Handy–Bessis bounds for the double well x⁸ − 0.1x⁶ + 0.5x⁴ − 10x²

A particle on the whole line has H = ½p² + V, with V = x⁸ − 0.1x⁶ + 0.5x⁴ − 10x² and ħ = m = 1. V has local minima of −9.52 at x ≈ ±1.15; a local maximum of 0 at x = 0. Bound the lowest level, E₀.

Bounds, including derived ones, are rounded outwards (lower ones down, upper ones up). Widths come from the printed numbers.

The lowest state has no node, so μₜ = ∫xᵗψ dx are the moments of a positive measure. For a test function h, (H − E)h = R with
  R = −0.5h″ + (x⁸ − 0.1x⁶ + 0.5x⁴ − 10x² − E)h.
At E = E₀, ∫Rψ dx = 0. Taking h = xᵗ for even t gives
  μₜ₊₈ − 0.1μₜ₊₆ + 0.5μₜ₊₄ − 10μₜ₊₂ − Eμₜ − 0.5t(t − 1)μₜ₋₂ = 0
With μ₀ = 1, in terms of E, μ₂, μ₄ and μ₆,
  μ₈ = E + 10μ₂ − 0.5μ₄ + 0.1μ₆
  μ₁₀ = 1 + 0.1E + μ₂ + Eμ₂ + 9.95μ₄ − 0.49μ₆
  μ₁₂ = 0.1 − 0.49E + 1.1μ₂ + 0.1Eμ₂ + 1.245μ₄ + Eμ₄ + 9.901μ₆
  μ₁₄ = (−4900 + 99010E + 996100μ₂ − 4900Eμ₂ + 51495μ₄ + 1000Eμ₄ + 22351μ₆ + 10000Eμ₆)/10000
  μ₁₆ = (990100 + 223510E + 100000E² + 1941100μ₂ + 1990100Eμ₂ + 9939245μ₄ − 99000Eμ₄ + 1837301μ₆ + 20000Eμ₆)/100000

Their Hankel matrix must be positive. For instance,
  μ₄μ₈ − μ₆² = Eμ₄ + 10μ₂μ₄ − 0.5μ₄² + 0.1μ₄μ₆ − μ₆² ≥ 0
  μ₆μ₁₀ − μ₈² = −E² − 20Eμ₂ + Eμ₄ + μ₆ − 0.1Eμ₆ − 100μ₂² + 10μ₂μ₄ − μ₂μ₆ + Eμ₂μ₆ − 0.25μ₄² + 10.05μ₄μ₆ − 0.5μ₆² ≥ 0
Where that fails, some h has R > 0, which the integral above forbids at E₀. At E = −5.6,
  h = x¹² − 17x¹⁰ + 105x⁸ − 270x⁶ + 230x⁴ + 37x² + 39
  h″ = 132x¹⁰ − 1530x⁸ + 5880x⁶ − 8100x⁴ + 2760x² + 74
  R = x²⁰ − 17.1x¹⁸ + 107.2x¹⁶ − 299x¹⁴ + 485.1x¹² − 1332.2x¹⁰ + 4203.3x⁸ − 6737.4x⁶ + 4987.5x⁴ − 1562.8x² + 181.4
R is positive, with minimum 2.9 at x ≈ ±1.10. As h > 0 too, the local energy E + R/h exceeds E, and E₀ > −5.6 (Barta).
At E = −4,
  h = x¹⁰ − 8x⁸ + 20x⁶ − 11x⁴ − 10.5x² − 2.3
  h″ = 90x⁸ − 448x⁶ + 600x⁴ − 132x² − 21
  R = x¹⁸ − 8.1x¹⁶ + 21.3x¹⁴ − 27x¹² + 84.6x¹⁰ − 283.75x⁸ + 408.98x⁶ − 240.15x⁴ + 47x² + 1.3
R is positive, with minimum 0.35 at x ≈ ±0.751. Here h changes sign at x ≈ ±1.56. Kept only where h < 0, so that hR < 0, the test function is a trial state of energy below E, so E₀ < −4.
The table has the best bounds found as more moments are used, each with an exactly checked h. Diagonalization guides the search for E. The interval's width is relative to the first excitation energy, E₁ − E₀ ≈ 0.0893.

moments up to | largest parity block | E₀ | width | seconds
x⁸ | 3 | ≥ −9.539 | — | 0.02
x¹⁰ | 3 | ≥ −9.539 | — | 0.02
x¹² | 4 | ≥ −9.347 | — | 0.04
x¹⁴ | 4 | [−6.798, 0.558] | 82 | 0.03
x¹⁶ | 5 | [−6.188, −2.113] | 46 | 0.03
x²⁰ | 6 | [−5.384, −4.326] | 12 | 0.04
x²⁴ | 7 | [−4.989, −4.776] | 2.4 | 0.06
x²⁸ | 8 | [−4.872, −4.817] | 0.62 | 0.06
x³² | 9 | [−4.871, −4.8589] | 0.14 | 0.06
x⁴⁰ | 11 | [−4.86112, −4.86072] | 0.0045 | 0.1

Any positive factor may multiply both the measure and the test function, which changes the recursion. With moments up to x²⁴, and factors scaled to the diagonalized state's size:

factor | E₀ | width
exp(−0.1x²) | [−4.965, −4.754] | 2.4
exp(−0.3x²) | [−4.952, −4.711] | 2.7
exp(−0.6x²) | [−4.901, −4.677] | 2.5
exp(−0.04x⁴) | [−4.938, −4.775] | 1.8
exp(−0.1x⁴) | [−4.903, −4.782] | 1.4
exp(−0.3x⁴) | [−4.869, −4.852] | 0.19

With the factor exp(−0.3x⁴),
  R = −0.5h″ + 1.2x³h′ + (x⁸ − 0.82x⁶ + 0.5x⁴ − 8.2x² − E)h
  μₜ₊₈ − 0.82μₜ₊₆ + 0.5μₜ₊₄ + 0.2(6t − 41)μₜ₊₂ − Eμₜ − 0.5t(t − 1)μₜ₋₂ = 0
At E = −4.93,
  h = x¹⁴ + 2000x¹⁰ − 7700x⁸ − 2500x⁶ + 15900x⁴ + 32200x² + 6550
  h′ = 14x¹³ + 20000x⁹ − 61600x⁷ − 15000x⁵ + 63600x³ + 64400x
  h″ = 182x¹² + 180000x⁸ − 431200x⁶ − 75000x⁴ + 190800x² + 64400
  R = x²² − 0.82x²⁰ + 2000.5x¹⁸ − 9331.4x¹⁶ + 4818.93x¹⁴ + 21609x¹² + 16992x¹⁰ − 137365x⁸ + 159944x⁶ − 67598x⁴ + 9636x² + 91.5
R is positive, with minimum 92 at x = 0. Also h > 0, so E₀ > −4.93.
At E = −4.85,
  h = x¹⁴ − 7x¹² + 11x¹⁰ + 5.7x⁸ + 27.4x⁶ − 67.2x⁴ − 130.2x² − 26.6
  h′ = 14x¹³ − 84x¹¹ + 110x⁹ + 45.6x⁷ + 164.4x⁵ − 268.8x³ − 260.4x
  h″ = 182x¹² − 924x¹⁰ + 990x⁸ + 319.2x⁶ + 822x⁴ − 806.4x² − 260.4
  R = x²² − 7.82x²⁰ + 17.24x¹⁸ + 1.78x¹⁶ − 10.324x¹⁴ − 169.968x¹² + 461.934x¹⁰ − 448.191x⁸ + 158.482x⁶ + 4.94x⁴ − 10.15x² + 1.19
R is positive, with minimum 0.044 at x ≈ ±0.968. Here h changes sign at x ≈ ±1.82, so E₀ < −4.85.

moments up to | E₀ with this factor | width | seconds
x⁸ | ≥ −8.928 | — | 0.02
x¹⁰ | [−6.667, 0.299] | 78 | 0.02
x¹² | [−6.667, −3.030] | 41 | 0.02
x¹⁴ | [−6.605, −4.197] | 27 | 0.03
x¹⁶ | [−5.189, −4.197] | 11 | 0.03
x²⁰ | [−4.925, −4.803] | 1.4 | 0.03
x²⁴ | [−4.869, −4.852] | 0.19 | 0.04
x²⁸ | [−4.8619, −4.8598] | 0.024 | 0.06
x³² | [−4.86099, −4.86074] | 0.0028 | 0.07
x⁴⁰ | [−4.8608589, −4.8608556] | 3.7×10⁻⁵ | 0.1

E₀ is concave in the coefficient of x⁴ in V, with slope ⟨x⁴⟩. The same method gives E₀ ≥ −4.9488539 at 0.43 and E₀ ≥ −4.7743023 at 0.57. The chords to E₀ ≤ −4.8608556 at 0.5 put ⟨x⁴⟩ in [1.236, 1.258], and diagonalization gives 1.247.

Let E* be the lowest level for odd states. With test functions x exp(−0.3x⁴) h,
  R = −0.5h″ + (1.2x³ − x⁻¹)h′ + (x⁸ − 0.82x⁶ + 0.5x⁴ − 7x² − E)h
  μₜ₊₈ − 0.82μₜ₊₆ + 0.5μₜ₊₄ + 0.2(6t − 35)μₜ₊₂ − Eμₜ − 0.5t(t + 1)μₜ₋₂ = 0
  μ₈ = E + 7μ₂ − 0.5μ₄ + 0.82μ₆
  μ₁₀ = (7500 + 2050E + 14350μ₂ + 2500Eμ₂ + 10475μ₄ + 431μ₆)/2500
  μ₁₂ = (307500 + 21550E + 1400850μ₂ + 102500Eμ₂ + 460725μ₄ + 125000Eμ₄ + 241421μ₆)/125000
At E = −4.9,
  h = x⁸ − 5.2x⁶ + 4x⁴ + 7.4x² + 6
  h′ = 8x⁷ − 31.2x⁵ + 16x³ + 14.8x
  h″ = 56x⁶ − 156x⁴ + 48x² + 14.8
  R = x¹⁶ − 6.02x¹⁴ + 8.764x¹² + 4.12x¹⁰ + 5.792x⁸ − 71.5x⁶ + 97.76x⁴ − 45.74x² + 7.2
R is positive, with minimum 0.18 at x ≈ ±0.623. Also h > 0, so E* > −4.9.
At E = −4.75,
  h = x¹² − 8.5x¹⁰ + 20x⁸ − 3.4x⁶ + 7x⁴ − 77.4x² − 46.6
  h′ = 12x¹¹ − 85x⁹ + 160x⁷ − 20.4x⁵ + 28x³ − 154.8x
  h″ = 132x¹⁰ − 765x⁸ + 1120x⁶ − 102x⁴ + 84x² − 154.8
  R = x²⁰ − 9.32x¹⁸ + 27.47x¹⁶ − 16.65x¹⁴ − 17.962x¹² − 151.215x¹⁰ + 582.188x⁸ − 752.038x⁶ + 437.39x⁴ − 111.45x² + 10.85
R is positive, with minimum 0.24 at x ≈ ±0.983. Here h changes sign at x ≈ ±1.88, so E* < −4.75.
Moments up to x⁴⁰ put E* in [−4.77150867, −4.7715063], and E* − E₀ in [0.08934693, 0.08935260].